Lower bounds from smaller clusters, for charges (−2, −3, +4, +1) of masses (3, 2, 1.5, 1)

Four point charges move in continuous three-dimensional space, with H = Σ pᵢ²/2mᵢ + Σᵢ<ⱼ qᵢqⱼ/rᵢⱼ and ħ = 1. Particles 1 to 4 have charges −2, −3, +4, +1 and masses 3, 2, 1.5, 1. E is the bottom of the spectrum, at zero total momentum. Labels such as 13 name groups of particles. Bound E by splitting H.

Bounds are rounded outwards (lower ones down, upper ones up). Gaps, and percentages of them, come from the printed numbers.

If H is split into pieces, E is at least the sum of their ground energies. An attraction −g/r with kinetic energy νk²/2, where the momentum k is conjugate to the separation, has the ground energy −g²/(2ν). An isolated pair has ν = 1/mᵢ + 1/mⱼ:
attracting pairs | g | ν | energy alone
13 | 8 | 1 | −32
14 | 2 | 4/3 | −1.5
23 | 12 | 7/6 | −432/7
24 | 3 | 1.5 | −3

Drop the repulsions (12, 34) and divide each particle's kinetic energy equally among its attractions. Rounded down, the pairs get ν₁₃ = 0.5; ν₁₄ = 2/3; ν₂₃ = 7/12; ν₂₄ = 0.75, so E ≥ −½[64/0.5 + 4/(2/3) + 144/(7/12) + 9/0.75] ≥ −196.43. Better, particle 1 gives all to 13; 2 gives all to 23; 3 gives 0.4 to 13 and 0.6 to 23; 4 gives 0.4 to 14 and 0.6 to 24. Then ν₁₃ = ν₂₄ = 0.6; ν₁₄ = 0.4; ν₂₃ = 0.9, and E ≥ −½[64/0.6 + 4/0.4 + 144/0.9 + 9/0.6] ≥ −145.84.

At zero total momentum p₁ can be eliminated, and any combination Σcₙpₙ with cⱼ − cᵢ = 1 (and c₁ = 0) is conjugate to the separation of i and j. A semidefinite program picks
k₁₃ = 0.7p₂ + p₃ + 0.46p₄, ν₁₃ = 0.827
k₁₄ = 0.09p₂ + 0.07p₃ + p₄, ν₁₄ = 0.51
k₂₃ = −0.61p₂ + 0.39p₃ − 0.13p₄, ν₂₃ = 1.084
k₂₄ = −0.1p₂ − 0.04p₃ + 0.9p₄, ν₂₄ = 0.769
To three decimals, Σνk² is 0.82p₂² + 0.996p₃² + 1.326p₄² + 0.655p₂·p₃ + 0.658p₂·p₄ + 0.667p₃·p₄, and twice the kinetic energy is 0.833p₂² + p₃² + 1.333p₄² + 0.667p₂·p₃ + 0.667p₂·p₄ + 0.667p₃·p₄. Unrounded, the latter minus the former is positive semidefinite. So E ≥ −½[64/0.827 + 4/0.51 + 144/1.084 + 9/0.769] ≥ −114.89.

A triple can also keep part of a repulsion. Each takes a positive part of the kinetic form, which fixes its three ν (rounded here, with their shares of the isolated values; the rest of each is spent in triples that lack that pair). Its energy is at least inf (hφ)/φ for its Hamiltonian h and any φ > 0 (Barta). Here log φ is a polynomial of 255 terms in compactified distances, and Bernstein expansions verify the infimum. With optimized shares:
134: potential −0.72/r₁₃ − 2/r₁₄ + 1.36/r₃₄, with ν₁₃ = 0.1282 (13%), ν₁₄ = 0.8434 (63%), ν₃₄ = 0.6120 (37%). Its pair 14 alone would have −2.371, and the triple is above −2.394.
234: potential −1.44/r₂₃ − 3/r₂₄ + 2.64/r₃₄, with ν₂₃ = 0.1451 (12%), ν₂₄ = 0.6133 (41%), ν₃₄ = 0.4138 (25%). Its pair 24 alone would have −7.337, and the triple is above −7.385.
123: potential −7.28/r₁₃ − 10.56/r₂₃ + 6/r₁₂, with ν₁₃ = 0.8650 (87%), ν₂₃ = 1.0210 (88%), ν₁₂ = 0.6298 (76%). Its pair 23 alone would have −54.61, and the triple is above −58.409.
No attraction goes to 124. So E ≥ −2.394 − 7.385 − 58.409 ≥ −68.19.

From above, 200 correlated Gaussians give E ≤ −67.59, in ball arithmetic. Relative to that energy:
pieces | E ≥ | gap | seconds
pairs, equal shares | −196.43 | 191% | –
pairs, tuned shares | −145.84 | 116% | –
pairs, mixed momenta | −114.89 | 70% | 0.03
triples | −68.19 | 0.89% | 54
Thus −68.19 ≤ E ≤ −67.59, from the row for triples. Triples close 99% of the gap that pairs leave.

The rest is uncertified. The triples' own trial energies add up to −67.95, so up to about 40% of their gap comes from bounding them, and the rest from the splitting. With the repulsions dropped, the best triples would give about −112. In the Gaussian state the repulsion is 23.5 (12) and 3.49 (34), or 57% of the pairs' gap of 47.30. Each triple's mean in that state exceeds its bound. The last column is the loss, relative to |E|, of the best splitting without that triple and its copies.
triple | mean | excess, over all copies | loss without it
134 | −2.223 | 0.171 | 1.9%
234 | −7.161 | 0.224 | 5.3%
123 | −58.207 | 0.202 | 53%

The relaxations' optimal ⟨1/r⟩, beside the Gaussian state's:
pairs | coupling | pairs' optimum | triples' optimum | Gaussians
12 | +6 | dropped | 3.8 | 3.92
13 | −8 | 9.67 | 5.1 | 5.10
14 | −2 | 3.92 | 1.2 | 0.912
23 | −12 | 11.1 | 9.7 | 9.75
24 | −3 | 3.90 | 1.1 | 0.880
34 | +4 | dropped | 0.96 | 0.873